Sum-rule bounds on the Van Vleck susceptibility of HBS

HBS is linear, in the order H–B–S along z. It has B–H = 1.19 Å and B–S = 1.61 Å. Ĥ is the Coulomb Hamiltonian of 8 electrons (14 more are frozen) in 8 orbitals: 6σ² 7σ² 2π⁴ of Hartree–Fock (RHF) in aug-cc-pVDZ, and the 4 virtual combinations spanning their coupled response to a magnetic field along x. Its rounded integrals define a finite-basis problem, not the continuum one. Energies are in Eh, with totals counted from E(RHF) = −422.817 Eh. The Fock levels are 6σ −0.658 (48% on B), 7σ −0.520 (71% on S), 2π −0.402 (76% on S), v₁ 0.117 (77% on B), v₂ 0.460, v₃ 0.571 and v₄ 0.639. Percentages are uncertified weights of orbitals on atoms and, below, of vectors in excitations i → a of the RHF determinant (only the largest are listed).

ψ is the lowest of 480 ¹A₁ states (in C₂v). An excited state n, at ω above it, has strength s = |⟨n|L_x|ψ⟩|², with the electrons' angular momentum taken about the centre of nuclear charge. Bound ξ_xx = ½Σs/ω in atomic units, from the sums m_k = Σsωᵏ, which are expectation values in ψ, and a sharp floor under ω. Bounds are rounded outwards. Widths are taken from the printed bounds; other table entries, intermediate steps and diagnostics use unrounded values.

L_x takes ψ into 444 excited ¹B₂ states, as 39% 6σ → v₃, 24% 7σ → v₁ and 22% 6σ → v₁. The lowest (91% 7σ → v₁) has ω ≥ Δ = 0.329. Both ψ and Δ come from an untimed diagonalization, and are then verified. The sums are m₀ = 9.86887, m₁ = 6.40891, m₂ = 4.77983 and m₃ = 3.90711. Putting every ω at Δ gives Unsöld's ξ_xx ≤ ½m₀/Δ = 4.9344/0.329 ≈ 15.0. The mean is a₁ = m₁/m₀ = 0.64941, so by convexity ξ_xx ≥ 4.9344/0.64941 ≈ 7.59. With the variance b₁² = m₂/m₀ − a₁² ≈ 0.06261, the worst case is a 2×2 matrix with elements a₁, b₁ and a* that has one level at Δ. That needs a* = 0.329 + 0.06261/(0.64941 − 0.329) ≈ 0.5244, so ξ_xx ≤ 4.9344/(0.64941 − 0.06261/0.5244) ≈ 9.31. From m₃ the true element is a₂ ≈ 0.6504, and 4.9344/(0.64941 − 0.06261/0.6504) ≈ 8.92 is a lower bound again. In general the sums through m_2k fix k Lanczos steps, and ξ_xx = ½m₀/(a₁ − b₁²/(a₂ − b₂²/…)). As the derivatives of 1/ω alternate in sign, this is too low when cut off after a_k (Gauss), and too high when closed by the a* that puts a pole at Δ (Radau):
k | a_k | b_k | a* | ξ_xx ≥ | ≤ | width/middle
1 | 0.6494 | 0.2502 | 0.5244 | 7.59 | 9.31 | 20%
2 | 0.6504 | 0.2411 | 0.7905 | 8.92 | 9.13 | 2.3%
3 | 1.312 | 0.5751 | 0.9630 | 9.035 | 9.082 | 0.52%
4 | 1.334 | 0.6155 | 1.350 | 9.065 | 9.077 | 0.13%
5 | 1.826 | 0.7483 | 1.505 | 9.0726 | 9.0751 | 0.028%

The 5 steps take 1 ms. At k = 2, Gauss puts the rounded strengths 4.944 at 0.400 and 4.925 at 0.900, and Radau 3.197 at 0.329, 4.948 at 0.720 and 1.725 at 1.042. The uncertified spectrum's main lines are 2.71 at 0.330 (91% 7σ → v₁), 1.31 at 0.477 (78% 6σ → v₁) and 2.38 at 0.915 (75% 6σ → v₃). Radau's pole at Δ gives 53% of its bound, and the real level 45% of ξ_xx. The upper side has 24% of the unrounded slack.

For comparison, coupled Hartree–Fock with all electrons and all of aug-cc-pVDZ gives ξ_xx = 10.2 (uncertified).